Quantum Max Cut on a graph with 8 vertices and 12 edges

On 8 qubits, hᵢⱼ = (1 − SWAPᵢⱼ)/2 projects on a singlet. Bound the top eigenvalue λ of Σ hᵢⱼ over the 12 edges 1–2, 1–4, 2–3, 2–6, 2–7, 3–4, 4–5, 4–8, 5–6, 5–8, 6–7, 7–8.

Bounds are rounded outwards (lower ones down, upper ones up). Percentages come from the printed bounds, and the share of λ that the matching achieves is rounded down.

Any state's score bounds λ from below. A maximum cut, {1,3,6,8} | {2,4,5,7}, misses 2–7, 4–5, and scores 10/2 as a product state. Singlets on the matching 1–4, 2–3, 5–6, 7–8 leave 1/4 on the other edges, and score 4 + 8/4 = 6.

From above, a star of d edges has Σh ≤ (d+1)/2, so the positive parts of 2⟨h⟩ − 1 form a fractional matching. Its dual, yᵢ + yⱼ ≥ 1 with y = 1 on {2,4,6,8} (0 elsewhere), gives λ ≤ (12 + 4)/2 = 8.

Squares of Hermitian operators are nonnegative, and expand by h² = h and {hᵢⱼ, hᵢₖ} = (hᵢⱼ + hᵢₖ − hⱼₖ)/2. Images are under the 8 symmetries generated by (1 3), (2 4)(5 6)(7 8) and (2 4)(5 7)(6 8).
  (9 − 5(h₁₂ + h₂₃) − 2(h₂₆ + h₂₇))² = 81 − 42.5(h₁₂ + h₂₃) − 20(h₂₆ + h₂₇) − 12.5h₁₃ − 5(h₁₆ + h₁₇ + h₃₆ + h₃₇) − 2h₆₇, weight 8, 2 images
  (10 − 4h₂₆ − 6h₅₆ − 5h₆₇)² = 100 − 42h₂₆ − 57h₅₆ − 50h₆₇ − 12h₂₅ − 10h₂₇ − 15h₅₇, weight 3, 4 images
  (3 − 2(h₂₆ + h₂₇ + h₆₇))² = 9 − 6(h₂₆ + h₂₇ + h₆₇), weight 4, 2 images
The weighted sum is ≥ 0, with constant 2×8×81 + 4×3×100 + 2×4×9 = 2568. Dropping non-edges, each coefficient of −h should reach 340:
  1–2, 1–4, 2–3, 3–4: 8×42.5 = 340
  2–6, 2–7, 4–5, 4–8: 8×20 + 3×42 + 3×10 + 4×6 = 340
  5–6, 7–8: 2×3×57 = 342
  5–8, 6–7: 8×2 + 2×3×50 + 4×6 = 340
So λ ≤ 2568/340 < 7.5530.

Diagonalization certifies 7.04606 ≤ λ ≤ 7.04607. Measured from the lower end, the stars are 14% off and these squares 7.2%. At level k of a hierarchy, a semidefinite program finds the best sum of squares of degree-k polynomials in Paulis or swaps:
  Pauli level 1 (9 moments): λ ≤ 9.3751, 33% off
  swap level 1 (54 moments): λ ≤ 7.1045, 0.83% off
  Pauli level 2 (54 moments): λ ≤ 7.0529, 0.097% off
  swap level 1 plus products of two edges (112 moments, 0.2 s): λ ≤ 7.04607, <0.001% off

Uncertified ⟨h⟩ at swap level 1 (in brackets, the top eigenstate), for one edge of each symmetry class: 0.72 (0.74) on 1–2, 0.33 (0.28) on 2–6, 0.79 (0.78) on 5–6, 0.66 (0.71) on 5–8. The relaxation puts 7.545 on the 21 pairs within {1,2,4…8}, where a total spin ≥ 1/2 allows (7 − 1)(7 + 3)/8 = 7.5. That constraint with its symmetry images gives 7.0843, closing 35% of the gap.

Total spin 4 scores 0. For each lower total spin S, the top eigenvalue, and its bound from swap level 1 with ⟨hS²⟩ = S(S+1)⟨h⟩ imposed:
  S = 3, irrep [7,1], dimension 8 − 1 = 7: x/2 ≈ 2.781, where x² − 7x + 8 = 0; bound 2.795
  S = 2, irrep [6,2], dimension 28 − 8 = 20: 5.086; bound 5.189
  S = 1, irrep [5,3], dimension 56 − 28 = 28: x/2 ≈ 6.398, where x³ − 26x² + 211x − 538 = 0; bound 6.585
  S = 0, irrep [4,4], dimension 70 − 56 = 14: x/2 ≈ 7.046, where x⁴ − 35x³ + 428x² − 2132x + 3560 = 0; bound 7.059
Only S = 0 has a bound reaching λ.

By the printed squares alone, the matching achieves 6/7.5530 ≥ 79.4% of λ.